Certifying the spin gap of a seven-site cluster with eight bonds in the Hubbard model

The seven sites have one orbital each, and the eight bonds are 1–2–3–4–5–6, 2–6, 2–7 and 5–7. The Hamiltonian is H = −t Σ hᵢⱼ + U Σ nᵢ↑nᵢ↓, where hᵢⱼ = Σσ (c†ᵢσ cⱼσ + h.c.) hops along a bond. Here t = 1 and U = 3, so energies are in units of t.

For six electrons in this finite lattice model, E(S) is the lowest energy with total spin S. Which spin lies lowest, and by how much?

Bounds are rounded outwards (lower ones down, upper ones up). Gaps and percentages come from the rounded numbers.

The one-electron levels are −2.494, −1, −0.762, 0, 0.271, 1.687 and 2.298, so six free electrons close a shell below a gap of 0.762. Site by site, the frontier orbitals are (0.07, 0.06, 0.67, 0.45, −0.32, −0.35, −0.35) at −0.762 and (0, 0, 0, 0, 0, 0.71, −0.71) at 0.

S | multiplets | free electrons | E(S) ≤ (numerical eigenvector)
0 | 490 | −8.51 | −5.536
1 | 588 | −7.75 | −5.395
2 | 140 | −6.48 | −4.838
3 | 7 | −2.30 | −2.297

The trial states suggest Δ = E(1) − E(0) ≈ 0.141, but a positive lower bound on Δ needs a lower bound on E(1) above −5.536. We minimize ⟨H⟩ over moments for which ⟨A†B⟩ is a positive semidefinite matrix, and verify the dual solution in interval arithmetic. The sector enters as ⟨A†Z⟩ = 0 for Z = Σnᵢ − 6 and the total Sᶻ − S and S⁺, which annihilate a multiplet's top state. Moments are averaged over the symmetry (6↔7). Rung 0 draws A and B from 1, cᵢσ, nᵢ, nᵢ↑nᵢ↓, cᵢ↑cᵢ↓ and the spins Sᵢ, and each later rung adds a family, all together with adjoints, spin-rotated images and i ↔ j.

rung | added | moments | seconds | E(0) ≥ | E(1) ≥ | Δ ≥ | Δ ≤
0 | – | 123 and 223 | 0.1 | −8.423 | −7.746 | −2.210 | 3.028
1 | nᵢ↓cᵢ↑ on the 7 sites | 170 and 317 | 0.2 | −6.290 | −5.998 | −0.462 | 0.895
2 | Sᶻᵢcⱼ↑ + S⁻ᵢcⱼ↓ on the 8 bonds | 337 and 674 | 0.5 | −5.809 | −5.653 | −0.117 | 0.414
3 | Sᶻᵢcₖ↑ + S⁻ᵢcₖ↓ on the 11 pairs i, k two bonds apart | 668 and 1468 | 3.0 | −5.692 | −5.568 | −0.032 | 0.297
4 | c†ⱼ↓cᵢ↑cᵢ↓ on the 8 bonds | 984 and 2152 | 4.6 | −5.681 | −5.545 | −0.009 | 0.286
5 | c†c and cc on all 21 pairs (the D, Q and G conditions) | 1206 and 2776 | 12 | −5.617 | −5.461 | 0.075 | 0.222
6 | nᵢcⱼ↑ on the 8 bonds | 1567 and 3518 | 19 | −5.603 | −5.448 | 0.088 | 0.208

Rung 5 is the first to prove Δ > 0, and the last bracket is 85% as wide as the expected gap. For the other spins, rung 1 without the condition on S⁺ gives E(S) ≥ −5.101 for all S ≥ 2. So the ground state is a singlet, and these bounds put every other spin at least 0.088 higher. Here the sectors are small enough for verified Cholesky factorizations of H − E. With the numerical eigenvectors they give −5.5365 ≤ E(0) ≤ −5.5364 and −5.3953 ≤ E(1) ≤ −5.3952, so 0.1411 ≤ Δ ≤ 0.1413. The differences of each rung's two lower bounds, 0.292, 0.156, 0.124, 0.136, 0.156 and 0.155 from rung 1 on, are only estimates. At rung 4, a rotation-invariant mixture with only ⟨S²⟩ ≥ 2 has 984 moments and gives E(1) ≥ −5.672, a loss of 0.127. Keeping Sᶻ = 1 but dropping the condition on S⁺ gives −5.546, a loss of 0.001.

Some uncertified moments at rung 6, beside the symmetry-averaged trial states', are:

moment | S = 0, optimum | S = 0, trial | S = 1, optimum | S = 1, trial
⟨Sᶻ₁⟩ | 0.000 | 0.000 | −0.012 | −0.042
⟨Sᶻ₂⟩ | 0.000 | 0.000 | −0.006 | −0.010
⟨Sᶻ₃⟩ | 0.000 | 0.000 | 0.248 | 0.263
⟨Sᶻ₄⟩ | 0.000 | 0.000 | 0.078 | 0.073
⟨Sᶻ₅⟩ | 0.000 | 0.000 | 0.025 | 0.019
⟨Sᶻ₆⟩ | 0.000 | 0.000 | 0.333 | 0.349
⟨h₁₂⟩ | 1.282 | 1.330 | 1.249 | 1.305
⟨h₂₃⟩ | 0.719 | 0.685 | 0.775 | 0.756
⟨h₂₆⟩ | 0.658 | 0.643 | 0.660 | 0.652
⟨h₃₄⟩ | 1.304 | 1.429 | 0.924 | 0.936
⟨h₄₅⟩ | 0.866 | 0.840 | 1.078 | 1.122
⟨h₅₆⟩ | 0.898 | 0.928 | 0.790 | 0.791
electrons per orbital at −1.000 | 1.733 | 1.776 | 1.736 | 1.789
electrons per orbital at −0.762 | 1.600 | 1.716 | 1.023 | 0.994
electrons per orbital at 0.000 | 0.331 | 0.180 | 0.982 | 1.000
electrons per orbital at 0.271 | 0.282 | 0.266 | 0.228 | 0.180

For other values of U the first rungs give these lower bounds on Δ.

U | E(0) ≤ | E(1) ≤ | difference | rung 1 | rung 2 | rung 3 | rung 4
−8 | −26.399 | −20.922 | 5.477 | 4.414 | 4.743 | 4.859 | 4.966
−2 | −11.848 | −10.312 | 1.536 | 1.115 | 1.177 | 1.257 | 1.321
1 | −7.249 | −6.780 | 0.469 | 0.339 | 0.411 | 0.438 | 0.444
2 | −6.270 | −6.004 | 0.266 | −0.104 | 0.108 | 0.168 | 0.184
4 | −4.990 | −4.921 | 0.069 | −0.730 | −0.274 | −0.171 | −0.146
8 | −3.830 | −3.851 | −0.021 | −1.250 | −0.555 | −0.413 | −0.382
16 | −3.085 | −3.149 | −0.064 | −1.508 | −0.683 | −0.524 | −0.485